An entropy bound for a polygonal well

A particle in the plane has H = −∇² + N² (ħ²/2m = 1), where N = max[|−2x − 2y|, |2x − 3y|]. Enclose its lowest energy E₀.

Bounds are rounded outwards (lower ones down, upper ones up). Percentage gaps come from the rounded numbers as printed.

Cut the polygon N ≤ 1 into triangles from the origin, which come in opposite pairs. Half of the polygon's sides are
  −2x − 2y = 1 from (−1/2, 0) to (−1/10, −2/5): area 1/10, |∇N|² = 8
  2x − 3y = 1 from (−1/10, −2/5) to (1/2, 0): area 1/10, |∇N|² = 13
So its area is A = 2(1/10 + 1/10) = 2/5, and |∇N|² has the mean μ = 2(4/5 + 13/10)/(2/5) = 21/2.

The logarithmic Sobolev inequality and Gibbs's principle give βE₀ ≥ 2 + ln(πβ/Z) for every β > 0, where Z = ∫exp(−βN²) = A/β. The best β makes the right side 2. The logarithmic Sobolev bound is E₀ ≥ 2√(π/A) = 2√(5π/2) = √10·√π > 5.60.

A maximum exceeds an average, so N² ≥ (1/3)(−2x − 2y)² + (2/3)(2x − 3y)² = 4x² − 16xy/3 + 22y²/3. With that oscillator's matrix M, E₀ ≥ √(tr M + 2√det M) = √(34/3 + 2√(200/9)) = √(34/3 + 20√2/3) > 4.55, which is worse.

The state exp(−aN²/2) has the energy μa + 1/a. The best width of the trial state gives E₀ ≤ 2√μ = 2√(21/2) = √42 < 6.49.

So 5.60 ≤ E₀ ≤ 6.49, a gap of 14% of the upper bound. A grid gives about 5.77 (uncertified).